Weighted clusters for the spin-1/2 Heisenberg model in a field on the hyperoctagon lattice, h = 1.5

Spins 1/2 sit on the infinite hyperoctagon lattice (the cubic three-coordinated net (10,3)-a). Its 3D cell has four sites (A1 to A4), and A3(0,1,0) is A3 shifted by (0,1,0) cells. Each cell's six bonds are equivalent, with J = 1: A1–A2, A1–A3(0,1,0), A1–A4(0,0,−1), A2–A3, A2–A4, A3–A4(1,0,0).
H = Σ J Sᵢ·Sⱼ − h Σ Sᶻᵢ counts each bond once, with h = 1.5 and ħ = 1. Bound the ground-state energy per site, e.

Bounds are rounded outwards (lower ones down, upper ones up), and a tiny safety margin can shift even round values. Unless stated otherwise, gaps and percentages come from the printed numbers.

Let c be the mean of ⟨S·S⟩ over the bonds and m that of ⟨Sᶻ⟩ over the sites. Then e = 1.5 c − 1.5 m. Let each bond take the field 0.5 |J| from each end. One bond splits by its total Sᶻ, with levels −0.75, 0.25, −0.25, 0.75. Term by term, e ≥ −(3/2) × 0.75 = −1.1250.

Any state bounds e from above. These repeat a unit along the given cell vectors, perhaps with commuting or disjoint gates on top, so that interval arithmetic can evaluate them on the infinite lattice.
optimized unit | repeated by | e ≤
eight unentangled spins | (1,1,0) (1,0,1) (0,1,1) | −0.5625 + 10⁻⁶
eight spins with 12 commuting gates exp(−iθSᶻSᶻ), one a bond, in local axes | (1,1,0) (1,0,1) (0,1,1) | −0.6446
one 16-site cluster | (1,1,2) (1,−1,0) (0,1,−1) | −0.6346
one 16-site cluster joined by one 4-site and four 3-site gates | (1,1,2) (1,−1,0) (0,1,−1) | −0.6623

For Anderson's cluster bound, spread one cell's total couplings, 6 for c and −6 for m, over the matching terms in a cluster, to make an operator W. Averaged over its symmetry copies, ⟨W⟩ = 4e in the ground state, so e ≥ λ/4 for its lowest eigenvalue λ. The weights can be tuned, and other terms added with weights that cancel over equivalent places, since neither changes that average. These are six of 28 clusters tried with tuned weights, each the best trade-off of bound and simplicity in its size range, except V, picked as a weaker contrast:
I, A1 with its three neighbours: A1, A2, A3(0,1,0), A4(0,0,−1)
II, a bond with its four neighbours: A1, A2, A3, A4, A3(0,1,0), A4(0,0,−1)
III, A1 with its three neighbours and four further sites: A1, A2, A3(0,1,0), A4(0,0,−1), A2(0,1,0), A2(0,0,−1), A3(−1,0,−1), A4(1,1,0)
IV, A1 with its three neighbours and eight further sites: A1, A2, A3(0,1,0), A4(0,0,−1), A2(0,1,0), A2(0,0,−1), A3(−1,0,−1), A4(1,1,0), A3, A4, A2(1,1,0), A2(−1,0,−1)
V, a decagon with two of its ten neighbours: A1, A2, A3, A4(1,0,0), A2(1,0,0), A1(1,0,0), A4(1,0,−1), A3(0,0,−1), A2(0,0,−1), A4(0,0,−1), A4, A2(1,0,−1)
VI, a bond with its four neighbours and eight further sites: A1, A2, A3, A4, A3(0,1,0), A4(0,0,−1), A3(−1,0,0), A4(1,0,0), A3(−1,0,−1), A4(1,1,0), A1(0,−1,0), A1(0,0,1), A2(0,1,0), A2(0,0,−1)

The table has certified lower bounds on e, with the number of free weights in brackets. The gap is from a row's best bound to the best trial state's energy, relative to that energy's magnitude, 0.6623.
cluster | sites | bonds | equal weights | tuned weights | added pair terms | added three-site terms | gap | seconds
I | 4 | 3 | −1.0001 | −0.7599 (1) | none free | none free | 15% | 0.1
II | 6 | 5 | −0.8690 | −0.7321 (2) | −0.7086 (6) | −0.7084 (11) | 7.0% | 0.7
III | 8 | 7 | −0.8695 | −0.7126 (7) | −0.6980 (25) | −0.6931 (82) | 4.7% | 2
IV | 12 | 11 | −0.8329 | −0.7021 (11) | −0.6893 (59) | not run | 4.1% | 10
V | 12 | 12 | −0.8005 | −0.7316 (6) | −0.7045 (24) | −0.6973 (82) | 5.3% | 16
VI | 14 | 13 | −0.8765 | −0.6946 (6) | −0.6833 (36) | not run | 3.2% | 18
On VI, tuned weights close 85% of the gap from −0.8765 and added pair terms 5.3%. The 8 sites of III beat the 12 of V by 0.0042.

Number the sites of VI from 1 to 14. Each row's terms share its weight evenly.
for | terms | equal weight | mean in a ground state of that W | tuned weight
c | 1–2 | 6/13 | 0.025 | 1.23
c | 1–5, 1–6, 2–3, 2–4 | 24/13 | −0.376 | 3.18
c | 3–8, 4–7, 5–10, 6–9 | 24/13 | −0.416 | 0.79
c | 3–11, 4–12, 5–13, 6–14 | 24/13 | −0.416 | 0.8
m | 1, 2 | −6/7 | 0.322 | −3
m | 3, 4, 5, 6 | −12/7 | −0.220 | −2.36
m | 7, 8, 9, 10 | −12/7 | 0.405 | −0.32
m | 11, 12, 13, 14 | −12/7 | 0.405 | −0.32
Equal weights let m be −0.220 on site 3 but 0.405 on the equivalent site 7. Tuning gives these two terms the weights −0.59 and −0.080, and both means become 0.167 in a mixture of the tuned W's lowest states. For total Sᶻ = 0, 1, 2, 3, 4, W's lowest levels are −2.7265, −2.7595, −2.7786, −2.7780, −2.7260, and no other sector goes below the least of them. With these rounded weights, interval Cholesky factorization proves W ≥ −2.7786, so e ≥ −0.6947. The table's −0.6946 comes from a separate certificate, with the weights tuned to seven decimals.

That optimum still tells apart operators that the lattice makes equivalent. Added terms equalize the sets (a) and (b) in turn, each the best of up to four tried, using eight of the 30 further free weights.
set | added terms | mean just before its turn | weight
(a) | SˣSˣ + SʸSʸ on 1–3, 1–4, 2–5, 2–6 | 0.152 | −0.452
(a) | SˣSˣ + SʸSʸ on 1–9, 1–10, 2–7, 2–8 | 0.157 | −0.227
(a) | SˣSˣ + SʸSʸ on 1–13, 1–14, 2–11, 2–12 | 0.158 | −0.227
(a) | SˣSˣ + SʸSʸ on 3–4, 5–6 | 0.178 | 0.311
(a) | SˣSˣ + SʸSʸ on 7–12, 8–11, 9–14, 10–13 | 0.255 | 0.595
(b) | Sᶻ₁Sᶻ₃, Sᶻ₁Sᶻ₄, Sᶻ₂Sᶻ₅, Sᶻ₂Sᶻ₆ | 0.027 | −0.169
(b) | Sᶻ₁Sᶻ₉, Sᶻ₁Sᶻ₁₀, Sᶻ₂Sᶻ₇, Sᶻ₂Sᶻ₈ | 0.029 | −0.073
(b) | Sᶻ₁Sᶻ₁₃, Sᶻ₁Sᶻ₁₄, Sᶻ₂Sᶻ₁₁, Sᶻ₂Sᶻ₁₂ | 0.029 | −0.073
(b) | Sᶻ₃Sᶻ₄, Sᶻ₅Sᶻ₆ | 0.033 | 0.15
(b) | Sᶻ₈Sᶻ₁₁, Sᶻ₇Sᶻ₁₂, Sᶻ₁₀Sᶻ₁₃, Sᶻ₉Sᶻ₁₄ | 0.070 | 0.165
The eight earlier weights are now 1.12, 3.111, 0.885, 0.884, −2.812, −2.464, −0.362, −0.362. With this rounding, W ≥ −2.7421, so e ≥ −0.6856, a gain of 0.0091. With unrounded weights, the two steps bring 89% and 11% of the gain. The table's −0.6833 comes from a separate certificate, with all 36 free weights tuned to seven decimals.

The best lower bound is the table's entry for VI with added pair terms, whose certificate isn't printed. So −0.6833 ≤ e ≤ −0.6623, which is 0.0998 to 0.1208 below the unentangled state's −0.5625. Diagonalizing 16 sites with periods (1,2,1) (1,0,1) (1,0,−1) gives an uncertified −0.6785.
uncertified mean | optimum of cluster VI | best trial state | difference × coefficient in e
c | −0.2819 | −0.2662 | 0.0236
m | 0.1736 | 0.1754 | −0.0027
The last column adds up to 0.0209, which differs from cluster VI's gap of 0.0210 owing to rounding.

Retuning cluster IV, without added terms, at other values of h gives these bounds, beside its uncertified means:
h | e ≥ | c | m
0 | −0.5806 | −0.39 | 0.00
0.5 | −0.5936 | −0.38 | 0.05
1 | −0.6336 | −0.35 | 0.11
2 | −0.8005 | −0.22 | 0.24
2.5 | −0.9366 | −0.08 | 0.33
3.5 | −1.3751 | 0.25 | 0.50
Used as a trial state at another h, the original ground state has energy e + (−m)(h − 1.5), which can't be below that row's bound. Since e ≤ −0.6623, h = 2.5 gives m ≤ (−0.9366 + 0.6623)/(−1) ≤ 0.275 and h = 0.5 gives m ≥ (−0.5936 + 0.6623)/1 ≥ 0.068.